A lower bound from overlapping impurity models for a 12-site piece of the triangular lattice in the Hubbard model

The sites, with one orbital each, lie on a triangular grid:

 1   2   3   4   5
   6   7   8   9
        10
      11  12

The 20 nearest-neighbour bonds are 1–2–3–4–5, 6–7–8–9, 10–11–12, 1–6, 2–6, 2–7, 3–7, 3–8, 4–8, 4–9, 5–9, 7–10, 8–10 and 10–12. The Hamiltonian is H = −Σ tᵢⱼhᵢⱼ + U Σ nᵢ↑nᵢ↓, where hᵢⱼ = Σσ (c†ᵢσ cⱼσ + h.c.) hops along a bond. The hopping tᵢⱼ is −1.5 on 6–7 and 8–9, and −1 on the other bonds, with U = 2.

We bound E₀, the lowest energy of this finite lattice model with 11 electrons, by writing H as small impurity models plus free electrons.

Bounds are rounded outwards (lower ones down, upper ones up). Gaps and their percentages come from the printed numbers.

The one-electron levels are −2.346, −2.324, −1.705, −1 (three times), −0.284, 0.157, 0.774, 2.054, 2.630 and 4.044, so 11 free electrons leave an open shell, with five in the three orbitals at −1. The best determinant found gives −12.816 and a Lanczos vector of spin 1/2 over 731,808 determinants gives E₀ ≤ −13.425. The difference, 0.609, serves as the correlation energy.

Let P be the spin-summed density matrix of free electrons at a temperature τ. For τ = 0.1, the best of seven tried for single sites, the chemical potential is −0.84 and the occupations, each rounded from its full value, are over 1.99 (×3), 1.66 (×3), 0.01 and under 0.01 (×5). In P, site i is tied to just one other orbital, its bath fᵢ ∝ Σ Pᵢⱼcⱼ over j ≠ i. Since 2n↑n↓ = (n − 1)² + (n − 1), we take from H, for each site, the two-orbital piece (nᵢ − 1)² − vΣσ(c†ᵢσfᵢσ + h.c.) + a(nᵢ − 1) + b(Σσ f†ᵢσfᵢσ − 1), with fᵢ normalized. What remains has no interaction, and the lowest energies of all the parts add up to a lower bound, although the fᵢ overlap. A piece's lowest energy is taken over all electron numbers. Below, fᵢ is row i of 100P, rounded and without its smallest entries, for the first of the equivalent sites; v, a and b are tuned; and the slack is the piece's mean in the symmetry-averaged trial state less its bound.

sites | fᵢ ∝ | v | a | b | energy ≥ | slack
1, 5 | −53c₂ + 39c₇ − 34c₆ + 25c₅ − 24c₉ + 17c₃ − 9c₈ + 9c₁₀ − 8c₁₁ − 8c₁₂ | 0.18 | 0.52 | 0.01 | −0.1418 | 0.100
2, 4 | −54c₃ − 53c₁ − 32c₆ − 22c₇ + 17c₁₀ + 15c₉ + 14c₈ − 7c₁₁ − 7c₁₂ − 6c₄ | 0.39 | 0.38 | 0.28 | −0.4282 | 0.102
3 | −54c₂ − 54c₄ + 30c₆ + 30c₉ − 22c₇ − 22c₈ + 17c₁ + 17c₅ + 14c₁₀ − 3c₁₁ − 3c₁₂ | 0.5 | −0.11 | −0.47 | −0.6405 | 0.059
6, 9 | −65c₇ − 34c₁ − 32c₂ + 30c₃ − 24c₅ + 15c₄ + 13c₈ + 8c₁₁ + 8c₁₂ − 5c₉ − 3c₁₀ | 0.41 | 0.5 | 0.29 | −0.4678 | 0.068
7, 8 | −65c₆ − 42c₁₀ + 39c₁ − 24c₈ − 22c₂ − 22c₃ + 14c₄ + 13c₉ + 13c₁₁ + 13c₁₂ − 9c₅ | 0.58 | −0.22 | −0.56 | −0.7832 | 0.063
10 | −43c₁₁ − 43c₁₂ − 42c₇ − 42c₈ + 17c₂ + 17c₄ + 14c₃ + 9c₁ + 9c₅ − 3c₆ − 3c₉ | 0.6 | 0.53 | 0.52 | −0.8029 | 0.083
11, 12 | −65c₁₂ − 43c₁₀ + 13c₇ + 13c₈ − 8c₁ − 8c₅ + 8c₆ + 8c₉ − 7c₂ − 7c₄ − 3c₃ | 0.39 | 0.46 | 0.28 | −0.4359 | 0.062

The 12 pieces add up to at least −5.9572. H's one-body matrix less theirs has eigenvalues e = −1.352, −1.083, −1.025, −1.022, −1.021, −1.020, −1.019, −1.017, −0.215, 0.083, 1.282 and 3.058, and the remainder is Σ e(n − 1) over those orbitals, plus (U/2)(11 − 12) = −1. With 11 electrons Σ e(n − 1) is at least −7.676, so E₀ ≥ −1 − 7.676 − 5.9572 = −14.6332. The 12 pieces' slacks add up to 0.932, which is 77% of the 1.2082 between this and the upper bound.

With P unrounded, τ sets how far the baths reach. A piece can also be a bond with its baths (orthogonalized to it and each other), any one-body terms and tuned shares of U. Each bound is found and verified in about 0.2 s for sites and 1.3 s for bonds, and gaps are shares of the correlation energy.

τ | neighbours' share of Σ Pᵢⱼ², i ≠ j | E₀ ≥ from 12 sites | gap | E₀ ≥ from 20 bonds | gap
0.1 | 78% | −14.605 | 194% | −14.048 | 102%
0.2 | 80% | −14.633 | 198% | −14.082 | 108%
0.3 | 83% | −14.685 | 207% | −14.117 | 114%
0.5 | 88% | −14.754 | 218% | −14.139 | 117%
0.7 | 92% | −14.740 | 216% | −14.134 | 116%
1 | 96% | −14.704 | 210% | −14.156 | 120%
2 | 99% | −14.732 | 215% | −14.244 | 134%

Without baths, the bounds and gaps are −17.687 (700%) for sites, −16.851 (563%) for bonds, −15.384 (322%) for triples and −14.827 (230%) for connected sets of four. At best, −14.048 ≤ E₀ ≤ −13.425. At other U, the best of those temperatures give:

U | best determinant | E₀ ≤ | τ | E₀ ≥ from sites | gap | τ | E₀ ≥ from bonds | gap
0.5 | −16.4891 | −16.5251 | 0.1 | −16.7036 | 496% | 0.1 | −16.6161 | 253%
1 | −15.247 | −15.394 | 0.1 | −15.814 | 286% | 0.1 | −15.621 | 154%
4 | −9.301 | −10.628 | 2 | −12.780 | 162% | 1 | −11.841 | 91%
8 | −6.207 | −7.821 | 2 | −10.929 | 193% | 2 | −9.543 | 107%